A one-dimensional cluster A₃B₂ with contact forces

The real line holds three bosons A of mass 5 and two bosons B of mass 2. H = Σpᵢ²/2mᵢ + Σgᵢⱼδ(xᵢ − xⱼ) over ten pairs (ħ = 1), where g(AA) = −1, g(AB) = −2 and g(BB) = 2. Is A₃B₂ stable, and where is the bottom E of its spectrum?

Decimal bounds, including those on the margin of stability, are rounded outwards (lower ones down, upper ones up). Percentages come from the printed bounds.

A pair of reduced mass μ has the cusp exp(−κ|x|), with κ = −μg: κ(AA) = 1 × 5/2 = 5/2, κ(AB) = 2 × 10/7 = 20/7 and κ(BB) = −2 × 1 = −2. So A₂ is bound at −½ × 5/2 × 1 = −5/4 and AB is bound at −½ × 20/7 × 2 = −20/7.

Hall–Post: the internal kinetic energy is the sum of the pairs' relative ones with weights (mᵢ + mⱼ)/19, and each weight divides that pair's energy. Dropping the BB repulsion leaves E ≥ −3 × (5/4)/(10/19) − 6 × (20/7)/(7/19) = −21033/392 ≥ −53.6557.

Barta: E is at least the least Hψ/ψ of any positive ψ. The product ψ of the ten cusps cancels every δ, and decays in each gap at the rate a = Σκ of the pairs spanning it. With vᵢ = −∂ᵢ ln ψ/mᵢ, the six orderings up to reflection have
ordering | a | v | Hψ/ψ = −Σ½mv² | probability, rounded to sum to 1
AAABB | 75/7, 115/7, 120/7, 46/7 | −15/7, −8/7, −1/7, 37/7, 23/7 | −1125/98 − 160/49 − 5/98 − 1369/49 − 529/49 = −2623/49 | 0.1273
AABAB | 75/7, 115/7, 81/7, 46/7 | −15/7, −8/7, 17/7, 1, 23/7 | −1125/98 − 160/49 − 289/49 − 5/2 − 529/49 = −1663/49 | 0.1887
AABBA | 75/7, 115/7, 81/7, 75/7 | −15/7, −8/7, 17/7, 3/7, 15/7 | −1125/98 − 160/49 − 289/49 − 9/49 − 1125/98 = −1583/49 | 0.1157
ABAAB | 75/7, 81/7, 81/7, 46/7 | −15/7, −3/7, 0, 1, 23/7 | −1125/98 − 9/49 − 5/2 − 529/49 = −1223/49 | 0.2678
ABABA | 75/7, 81/7, 81/7, 75/7 | −15/7, −3/7, 0, 3/7, 15/7 | −1125/98 − 9/49 − 9/49 − 1125/98 = −1143/49 | 0.0821
BAAAB | 46/7, 81/7, 81/7, 46/7 | −23/7, −1, 0, 1, 23/7 | −529/49 − 5/2 − 5/2 − 529/49 = −1303/49 | 0.2184
The least value, in AAABB, proves E ≥ −2623/49 ≥ −53.5307. The probabilities go as 1/Πa, halved for ABABA and BAAAB with no separate mirror image, and averaging with their unrounded values gives E ≤ −31.3638.

The v need not be a gradient. Squaring ∂ᵢ + mᵢvᵢ proves E ≥ −max Σ½mv² whenever the separation speeds of two neighbours, before and after their exchange, add up to at least −2g: 2 for AA, 4 for AB and −4 for BB. The optimum rounds to this, with v reversed and negated in mirror images.
ordering | v | Σ½mv²
AAABB | −1.85, −0.85, 0.15, 4.17, 2.17 | 32.51655
AABAB | −2.15, −1.15, 1.45, 1.43, 3.22 | 32.44565
AABBA | −2.12, −1.12, 2.12, 0.12, 2.33 | 32.45305
ABAAB | −2.44, −1.15, 0.25, 1.25, 3.5 | 32.519
ABABA | −2.51, −0.76, 0, 0.76, 2.51 | 32.6557
BAAAB | −3.71, −1, 0, 1, 3.71 | 32.5282
In ABAAB, for instance, AB has 1.29 + 2.71 = 4 with BAAAB, BA has 1.4 + 2.6 = 4 with AABAB, AA has 2 × 1 = 2 and AB has 2.25 + 1.75 = 4 with ABABA. Hence E ≥ −32.6557.

For an upper bound, let the rate in a gap depend freely on the two groups that it separates: a = 11.1 for A–A₂B₂, 6.7 for B–A₃B, 16.1 for A₂–AB₂, 12.6 for AB–A₂B and 15.2 for B₂–A₃.
ordering | probability, rounded to sum to 1 | v | Σ½mv² | contacts Σga
AAABB | 0.1608 | −2.22, −1, 0.18, 4.25, 3.35 | 44.19 | −11.1 − 16.1 − 30.4 + 13.4 = −44.2
AABAB | 0.1940 | −2.22, −1, 1.75, 1.18, 3.35 | 32.59 | −11.1 − 32.2 − 25.2 − 13.4 = −81.9
AABBA | 0.1171 | −2.22, −1, 1.75, 0.75, 2.22 | 30.77 | −11.1 − 32.2 + 25.2 − 22.2 = −40.3
ABAAB | 0.2479 | −2.22, −0.75, 0, 1.18, 3.35 | 27.59 | −22.2 − 25.2 − 12.6 − 13.4 = −73.4
ABABA | 0.0748 | −2.22, −0.75, 0, 0.75, 2.22 | 25.77 | −22.2 − 25.2 − 25.2 − 22.2 = −94.8
BAAAB | 0.2054 | −3.35, −1.18, 0, 1.18, 3.35 | 29.41 | −13.4 − 12.6 − 12.6 − 13.4 = −52
The unrounded entries give E ≤ −31.8468, and sums of 3, 8 and 24 such functions, with identical particles told apart and then symmetrized, give −31.9253, −32.0775 and −32.1170 (8.3 s).

Against E ≤ −32.1170, relative gaps are 67% for Hall–Post, 67% for Barta and 1.2% for the unrounded v, whose bound is −32.5070 (20 ms). Dropping the BB repulsion lowers that to −38.189. Uncertified, the optimum's multipliers (and the trial state) give probability 0.227 (0.244) to ABAAB, 0.199 (0.204) to AABAB and 0.187 (0.191) to BAAAB, the trial state's three likeliest orderings, while ⟨δ⟩ is 5.27 (5.35) for AA, 4.47 (4.43) for AB and 2.24 (2.44) for BB.

The same bound on the fragments gives thresholds of at least −20.8040 for B + A₃B, at least −14.5954 for A + A₂B₂, at least −12.2632 for AB + A₂B, at least −5.7277 for A₂ + AB₂ and −5 for B₂ + A₃. So A₃B₂ is stable, by at least 11.3130, or about 35% of |E|.